A moment bootstrap for the spinless t–V model on the honeycomb bilayer at n = 3/8

Spinless fermions move on an infinite two-dimensional lattice with sites A, B, C and D in each cell. Each cell's bonds, with the far end's cell offset in brackets, are of two types:
  α: A–B, C–D, B–A(1,0), D–C(1,0), B–A(0,1), D–C(0,1), with t = 1
  β (between the layers): A–C, B–D, with t = 1.5
Each site has four bonds.

  H = Σ_bonds [−t T_ij + V n_i n_j],

with T_ij = c†_i c_j + h.c. and n_i = c†_i c_i. Here V = 2. There are n = 3/8 fermions per site, or 3/2 per cell, and e is the ground-state energy per site. Which families of operators raise the lower bound on e most?

Bounds on e are rounded outwards (lower ones down, upper ones up), and a tiny safety margin can shift even round values. Gaps and percentages come from the rounded bounds.

For any operators O_a, the matrix ⟨O_a† O_b⟩ is positive semidefinite. The expectation values (moments) of a ground state averaged over the symmetries of H obey this. So the least energy of all symmetric moments that do, and that have the given density, is a lower bound, which a sum of squares certifies. Sites are named by position, so B10 is site B of cell (1,0). The equation of motion
  [c(A11), H] = −[c(B01) + c(B10) + c(B11)] − 1.5 c(C11) + 2 [n(B01) + n(B10) + n(B11) + n(C11)] c(A11)
suggests which O to try.

Positive density matrices on single bonds, kept throughout, give e ≥ −1.6876. At that optimum the amplitudes g = ⟨c†_i c_j⟩ around a site have Σg² = 4 × 0.375² ≈ 0.563, above Pauli's limit ⟨n⟩(1 − ⟨n⟩) = 0.375 × 0.625 ≈ 0.234. Operators are taken from windows: those of radius 0 to 3, counted in bonds, around the sites A00 B00 C00 D00 A01 C01 hold 6, 16, 34 and 56 sites. Taking as O every c_i and c†_i in the largest window gives −0.8977. With windows of radius 0, 1, 2 and 3 this bound is −1.0929, −0.9508, −0.9048 and −0.8977.

Upper bounds come from trial states. Uncorrelated sites, filled at random, have energy 0.5625. A Hartree–Fock state in a tripled cell (densities that differ by up to 0.63 on equivalent sites) gives e ≤ −0.5005. Separate strips holding 7/8 of the bonds, in matrix-product states of bond dimension 120, give e ≤ −0.4990. A gap is the distance from a lower bound to −0.5005, relative to the energy 0.5625 + 0.5005 = 1.0630 gained over the uncorrelated sites.

Each round now tries every remaining family and keeps the best. One-site operators fill the window of radius 3, and the others that of radius 2, which has 55 bonds. Here a pair i, j is a bond; l is two bonds from i; ñ_i = n_i − ½. Adjoints are included. The 6-site ρ is the density matrix of the sites A00 B00 C00 D00 A01 C01. A ground state also has ⟨[H, O]⟩ = 0, which is tried for number-conserving O of low degree whose equation needs no new moments. Trials above a size limit were skipped. Each entry is the rise of the rounded lower bound, in percent of the distance 0.3972 from −0.8977 to the upper bound, and 0 stands for anything under 0.05.
family | new moments at first | round 1 | round 2 | round 3 | round 4
{n_i, c†_i c_j} | 198 | 0 | 1.0 | 0.3 | kept
c_i c_j | 55 | 0 | 0 | 0 | 0
ñ_i c_j | 279 | 52.2 | kept | kept | kept
c_i c_l | 172 | 0 | 0 | 0 | 0
ñ_i c_l | 808 | 0 | not tried | not tried | not tried
6-site ρ | 139 | 32.0 | 8.8 | kept | kept
⟨[H, O]⟩ = 0 | 0 | no equations | 0 | 0.3 | 0.3
Once ñ_i c_j is in, the gain from {n_i, c†_i c_j} grows from 0% to 1.0%. Most of what 6-site ρ offered in round 1 is also supplied by ñ_i c_j.

In the ladder each row adds to those above it. The last columns are some uncertified means at one optimum. Sums and limits use their unrounded values.
added | moments | largest matrix | seconds for this solve alone | lower bound | gap | T_ij on α | n_i n_j on α | T_ij on β | n_i n_j on β | Σg² | Pauli's limit
bonds only | 5 | 2 | <0.1 | −1.6876 | 112% | 0.750 | 0.000 | 0.750 | 0.000 | 0.563 | 0.234
c_i | 40 | 56 | 0.1 | −0.8977 | 37% | 0.360 | 0.000 | 0.477 | 0.000 | 0.154 | 0.234
ñ_i c_j | 319 | 166 | 3 | −0.6902 | 18% | 0.310 | 0.033 | 0.459 | 0.020 | 0.125 | 0.234
6-site ρ | 433 | 166 | 2 | −0.6551 | 15% | 0.350 | 0.039 | 0.382 | 0.039 | 0.128 | 0.234
{n_i, c†_i c_j} | 612 | 167 | 4 | −0.6539 | 14% | 0.347 | 0.039 | 0.385 | 0.037 | 0.127 | 0.234
⟨[H, O]⟩ = 0 | 612 | 167 | 4 | −0.6526 | 14% | 0.348 | 0.039 | 0.379 | 0.037 | 0.127 | 0.234
all the others at once | 2223 | 366 | 74 | −0.6310 | 12% | 0.338 | 0.045 | 0.397 | 0.040 | 0.125 | 0.234

From the bound −0.6526 after round 4, leaving out c_i costs 0.1058; ñ_i c_j costs 0.0788; 6-site ρ costs 0.0338; {n_i, c†_i c_j} costs 0.0013; ⟨[H, O]⟩ = 0 costs 0.0013.

The gap 0.1305 of the best bound splits among the terms of H by the difference of their uncertified means:
term | coefficient per site | mean in the bound | in the best trial state | part of the gap
T_ij on α bonds | −1.5 | 0.33822 | 0.31271 | 0.0383
n_i n_j on α bonds | 3 | 0.04475 | 0.07487 | 0.0904
T_ij on β bonds | −0.75 | 0.39687 | 0.41112 | −0.0107
n_i n_j on β bonds | 1 | 0.03974 | 0.05223 | 0.0125

Result: −0.6310 ≤ e ≤ −0.5005, a gap of 12%.